16 spin-polarized fermions on Haldane's sphere at 2l = 30 with Gaussian repulsion

N = 16 spin-polarized fermions share the 31 orbitals of one Landau level on a sphere, a finite shell with l = 15. That is the value 2l = 2 N − 2 of the composite-fermion liquid ν = 1/2 state. With n_m the number of pairs of angular momentum 2l − m (m odd), and Haldane's pseudopotentials V_m as coefficients,
H = 0.121 n₁ + 0.015 n₃ + 0.002 n₅.
These are the rounded values for exp(−r²/2) in the n = 0 Landau level, with r the chord in magnetic lengths ℓ and radius √15. There is no neutralizing background. Bound the ground-state energy E.

Bounds are rounded outwards (lower ones down, upper ones up), and the certificate's constant down. Gaps come from the printed numbers, and the shares of the excess are rounded to sum to 100%.

The 15 numbers n_m ≥ 0 sum to 120. Spread evenly over the pair states they give 2.082, the mean energy of all 3.0×10⁸ states. The occupations 1000011111110000000111111100001 of the L_z orbitals give E ≤ 1.520. An unrestricted determinant (0.5 s) gives E ≤ 1.449. Gaps to the best upper bound are given as shares of the 0.633 gained below that mean.

Minimizing ⟨H⟩ over mean n_m, under conditions that every state obeys, bounds E from below. The rank-k density multipole has the square G_k = 16 + 2 Σ R_k(m) n_m ≥ 0, where the 6j symbol in R_k(m) = 31(−1)^m{15 15 30−m; 15 15 k} makes it a polynomial in x = (30 − m)(31 − m)/480 − 1: R₁ = x, R₂ = (480 x² + x − 160)/319. The 15 holes form h_m = n_m − (1/31) w_m ≥ 0 pairs in a channel of w_m states, so n₁ ≥ 59/31, n₃ ≥ 55/31, n₅ ≥ 51/31 and so on.
The G_k with k ≤ 1 leave the bound at the trivial 0.
With G₁ and G₂ alone, the minimum 0.072 has n₅ ≈ 36.31, n₇ ≈ 54.53 and n₂₉ ≈ 29.16, where R₂ ≈ −0.312, −0.467, 0.988 and G₁ = G₂ = 0. Dually, with rounded multipliers, every V_m ≥ 0.0013 + 0.0061 R₁ + 0.0048 R₂, and Σ R_k n_m ≥ −8, so E ≥ 120·0.0013 − 8·0.0109 ≥ 0.068.
With G₁, …, G₃ alone, the minimum 0.411 has n₃ ≈ 21.86, n₅ ≈ 41.78, n₁₇ ≈ 52.72 and n₁₉ ≈ 3.63, where R₃ ≈ −0.388, −0.426, 0.337, 0.139 and G₁ = G₂ = G₃ = 0. Dually, again with rounded multipliers, every V_m ≥ 0.0074 + 0.0225 R₁ + 0.0242 R₂ + 0.0139 R₃, so E ≥ 120·0.0074 − 8·0.0606 ≥ 0.403.
With G₁, …, G₄ alone, the minimum 0.577 has n₃ ≈ 36.61, n₅ ≈ 14.38, n₁₃ ≈ 46.96, n₁₅ ≈ 9.77 and n₂₉ ≈ 12.28, where R₄ ≈ −0.403, −0.042, −0.034, −0.286, 0.958 and G₁ = G₂ = G₃ = G₄ = 0.
With G₁, …, G₅ alone, the minimum 0.692 has n₁ ≈ 0.703, n₃ ≈ 40.51, n₉ ≈ 11.32, n₁₁ ≈ 39.05, n₂₁ ≈ 25.33 and n₂₃ ≈ 3.09, where R₅ ≈ −0.378, −0.130, −0.053, −0.312, 0.390, 0.151 and G₁ = G₂ = G₃ = G₄ = G₅ = 0.
Each row gives the bound, and the multipole that its minimum violates most, both from unrounded n_m.
conditions | E ≥ | gap | worst multipole | time
G_k, k ≤ 1 | 0.000 | 229% | G₂ = −101 | <1 ms
G_k, k ≤ 2 | 0.072 | 218% | G₃ = −96 | <1 ms
G_k, k ≤ 3 | 0.411 | 164% | G₄ = −53 | 1 ms
G_k, k ≤ 4 | 0.577 | 138% | G₅ = −40 | 2 ms
G_k, k ≤ 5 | 0.692 | 120% | G₁₃ = −22 | 2 ms
G_k, k ≤ 6 | 0.708 | 117% | G₉ = −15 | 3 ms
G_k, k ≤ 8 | 0.708 | 117% | G₉ = −15 | 4 ms
G_k, k ≤ 10 | 0.710 | 117% | G₁₃ = −21 | 8 ms
G_k, k ≤ 12 | 0.718 | 115% | G₁₃ = −25 | 8 ms
G_k, k ≤ 16 | 0.821 | 99% | G₂₂ = −0.46 | 10 ms
G_k, k ≤ 20 | 0.821 | 99% | G₂₂ = −0.46 | 20 ms
G_k, k ≤ 28 | 0.821 | 99% | all ≥ 0 | 30 ms
all G_k, holes | 0.822 | 99% | all ≥ 0 | 40 ms
Onsager's choice, subtracting the potential's own multipole expansion, gives 0.130 (gap 208%).

A rounded certificate for the full linear program subtracts
0.03482 G₁ + 0.03963 G₂ + 0.0302 G₃ + 0.0154 G₄ + 0.0043 G₅ + 0.00009 G₁₀ + 0.00302 G₁₁ + 0.0069 G₁₂ + 0.00916 G₁₃ + 0.00794 G₁₄ + 0.00451 G₁₅ + 0.00075 G₁₆ + 0.00081 h₁₉ + 0.00199 h₂₉
from H, leaving the constant −2.506727 and pair energies ≥ 0.027723. So E ≥ 120·0.027723 − 2.506727 ≥ 0.820. The best trial state's excess of 0.629 over that sits, by unrounded values, in G₃ (22%), G₂ (17%), G₄ (16%), G₁₃ (9%), G₁₂ (8%) and G₁₄ (7%), with the other 21% in smaller terms. The unrounded certificate, which isn't printed, proves the stronger 0.822.

For cubic O, O†O + OO† has no three-body part, so it constrains the n_m too. Its positivity for O = a†a†a† (T1: 41 blocks up to 5×5, 80 ms) gives 1.006 (gap 70%). Adding O = a†a†a (T2: 45 blocks up to 15×15, 0.2 s) gives 1.138 (gap 49%). In all, 1.138 ≤ E ≤ 1.449, with the lower bound from the run with T2, whose own certificate isn't printed.

The mean n_m for m ≤ 19 at each optimum, and the structure factor from all the unrounded n_m (uncertified):
m | x | spread evenly | linear program | + T1, T2 | best trial
1 | 0.81 | 15.23 | 2.62 | 6.37 | 9.49
3 | 0.58 | 14.19 | 32.61 | 22.70 | 18.18
5 | 0.35 | 13.16 | 7.84 | 13.68 | 14.14
7 | 0.15 | 12.13 | 2.54 | 8.70 | 9.96
9 | −0.04 | 11.10 | 18.24 | 10.05 | 10.65
11 | −0.21 | 10.06 | 9.47 | 12.12 | 11.77
13 | −0.36 | 9.03 | 14.71 | 10.90 | 10.61
15 | −0.50 | 8.00 | 1.48 | 8.83 | 8.21
17 | −0.62 | 6.97 | 13.35 | 6.56 | 6.30
19 | −0.73 | 5.94 | 0.74 | 5.31 | 5.50
G_k/16 for k = 1, …, 12, linear program: 0, 0, 0, 0, 0, 1.50, 2.44, 2.07, 0.76, 0, 0, 0.
+ T1, T2: 0.00, 0.05, 0.12, 0.23, 0.43, 1.45, 1.56, 1.01, 0.72, 0.52, 0.38, 0.26.
Best trial: 0.06, 0.16, 0.29, 0.42, 0.53, 1.00, 1.23, 0.69, 0.63, 0.57, 0.50, 0.42.

Adding ⟨H⟩ ≤ 1.449 and extremizing each quantity proves that every ground state has 6.33 ≤ ⟨n₁⟩ ≤ 10.24, 11.62 ≤ ⟨n₃⟩ ≤ 23.88, 2.34 ≤ ⟨G₇⟩ ≤ 37.63 and G₁ ≤ 9.77. As L(L + 1) = 240 G₁, its angular momentum is L ≤ 47, out of a possible 120.